Temple's bound for H₆⁵⁺ as a piece of the square lattice

Nuclei 1–6, each of charge 1, are fixed in the xy plane at (0,0), (0,1), (1,0), (1,1), (2,1) and (2,2), in units of 2. An electron in ℝ³, at distances r₁, …, r₆ from them, has H = −½Δ − 1/r₁ − … − 1/r₆ in atomic units. We enclose its ground energy E from a trial function's mean ⟨H⟩ and variance σ².

Bounds are rounded outwards (lower ones down, upper ones up), and gaps come from the printed numbers. Each basis's ⟨H⟩ and Eckart's numerator are rounded up, and ρ and Eckart's denominator down.

The point group is Cs, and no two sites are equivalent. The distances, which the sums use unrounded, are
site | to 1 | to 2 | to 3 | to 4 | to 5 | to 6 | others' charge/distance, summed | ⟨H⟩ in its 1s orbital
1 | 0 | 2 | 2 | 2.83 | 4.47 | 5.66 | 1.75 | −2.19
2 | 2 | 0 | 2.83 | 2 | 4 | 4.47 | 1.83 | −2.27
3 | 2 | 2.83 | 0 | 2 | 2.83 | 4.47 | 1.93 | −2.37
4 | 2.83 | 2 | 2 | 0 | 2 | 2.83 | 2.21 | −2.62
5 | 4.47 | 4 | 2.83 | 2 | 0 | 2 | 1.83 | −2.27
6 | 5.66 | 4.47 | 4.47 | 2.83 | 2 | 0 | 1.48 | −1.95

The ground state has no node, so the group leaves it unchanged, and all trial functions below are invariant too. If ρ is at most the next level of that symmetry, then ⟨(H−E)(H−ρ)⟩ ≥ 0, so E ≥ ⟨H⟩ − σ²/(ρ − ⟨H⟩) once ⟨H⟩ < ρ. Birman–Schwinger with N Sturmian shells on each of the 6 sites and a bounded tail certifies these floors under the first three such levels:
N | lowest | second | third | time
2 | −3.72 | −3.64 | −3.57 | 20 ms
4 | −2.88 | −2.57 | −2.37 | 30 ms
6 | −2.81 | −2.42 | −2.22 | 0.2 s
8 | −2.80 | −2.40 | −2.19 | 1.0 s
10 | −2.788 | −2.389 | −2.180 | 3.2 s
So take ρ = −2.39.

As a first trial function u, add up
3e^(−1.2r₁²);
−e^(−0.15r₂²) + 4e^(−1.2r₂²);
5e^(−1.2r₃²);
4e^(−0.15r₄²) + 10e^(−1.2r₄²);
3e^(−1.2r₅²);
e^(−1.2r₆²).
With T = −½Δ and V = T − H, normalized u has ⟨T⟩ = 0.570, ⟨V⟩ = 3.232, ‖Tu‖² = 1.178, 2⟨Tu,Vu⟩ = 5.161 and ⟨V²⟩ = 11.723. So ⟨H⟩ is in [−2.663, −2.662] and σ² = ‖Hu‖² − ⟨H⟩² ≈ 1.178 − 5.161 + 11.723 − 7.088, from unrounded integrals, is at most 0.652, which gives E ≥ −2.663 − 0.652/0.272 ≥ −5.07.

Now give each site Gaussians with exponents 0.03×2.5ʲ, j = 0–31 for s, 1–10 for p, 1–6 for d and 2–4 for f, and keep their combinations of that symmetry; the interval integrals take 14 s. Temple uses the Ritz vector, and Lehmann's bound is Temple's maximized over the basis, which grows in j or in angular momentum, whichever gives the smaller σ². The split is the percentage of σ² within 0.1 of a site, from 0.1 to 1, and beyond 1 (uncertified).
basis | size | ⟨H⟩ | σ² ≤ | split | Temple | Lehmann | its gap/(−E)
s, j≤3 | 24 | −2.709 | 0.505 | 34/52/14 | −4.30 | −4.19 | 53%
s, j≤6 | 42 | −2.756 | 0.310 | 72/19/9 | −3.61 | −3.51 | 27%
s, j≤10 | 66 | −2.758 | 0.105 | 48/24/28 | −3.05 | −3.02 | 9.4%
sp, j≤10 | 186 | −2.782 | 0.0542 | 87/6/7 | −2.93 | −2.92 | 5.0%
sp, j≤15 | 216 | −2.7822 | 0.0119 | 44/23/33 | −2.813 | −2.810 | 1.0%
spd, j≤15 | 324 | −2.7837 | 0.00546 | 92/3/5 | −2.798 | −2.798 | 0.51%
spd, j≤20 | 354 | −2.78377 | 0.000942 | 55/17/28 | −2.7862 | −2.7859 | 0.077%
spd, j≤25 | 384 | −2.783779 | 0.000494 | 14/33/53 | −2.78504 | −2.78472 | 0.034%
spdf, j≤25 | 456 | −2.783819 | 0.000141 | 45/24/31 | −2.78418 | −2.78410 | 0.010%
spdf, j≤31 | 492 | −2.783819 | 9.19×10⁻⁵ | 15/37/48 | −2.78406 | −2.78398 | 0.0058%
In the last row Temple's bound is 9.19×10⁻⁵/0.394 ≈ 0.00023 under ⟨H⟩, and beats the Sturmian floor −2.788.

Raising the top exponent from 27940 to 2.7×10⁶ divides σ² by 5.8 and lifts Temple's bound by 0.012, while the unrounded ⟨H⟩ moves by 7×10⁻⁹. A missing cusp costs variance in proportion to (charge × ψ)² at the site. The best ψ has |ψ| = 0.17 at {1}, |ψ| = 0.22 at {2}, |ψ| = 0.30 at {3}, |ψ| = 0.51 at {4}, |ψ| = 0.18 at {5} and |ψ| = 0.051 at {6}, which, counting every site, predicts shares of 6%, 11%, 19%, 56%, 7% and 1% (rounded to total 100%); within 0.1 of the sites, the row spd, j≤15 has 6%, 11%, 19%, 56%, 7% and 1%.

Leaving out some of the 492 functions moves the two unrounded bounds as follows:
left out | ⟨H⟩ rises by | Lehmann falls by
j>10 | 6.2×10⁻⁶ | 0.12
exponents up to 0.075 | 3.9×10⁻⁷ | 3.5×10⁻⁶
p | 0.0012 | 0.019
d | 0.00096 | 0.0088
f | 4.0×10⁻⁵ | 0.00063
those on {1} | 0.0030 | 0.0026
those on {2} | 0.0046 | 0.0073
those on {3} | 0.0087 | 0.023
those on {4} | 0.027 | 0.087
those on {5} | 0.0030 | 0.0023
those on {6} | 0.00029 | 0.00059

The second level's floor from N = 2, −3.64, is under E itself and can't serve as ρ. With ρ = −2.57 from N = 4, Temple's last gap would be 0.00043 in place of 0.00023. Lehmann's method with two levels under ρ = −2.18 gives E ≥ −2.78392. Its floor for the second level of this symmetry, with the second Ritz value, puts that level in [−2.38186, −2.38168], which is [0.40195, 0.40224] above E. By Eckart's inequality, at most (⟨H⟩ − E)/(ρ − E) ≤ 0.00011/0.393 ≤ 0.00028 of the last Ritz vector's squared norm lies outside the true state. Altogether −2.78392 ≤ E ≤ −2.783819.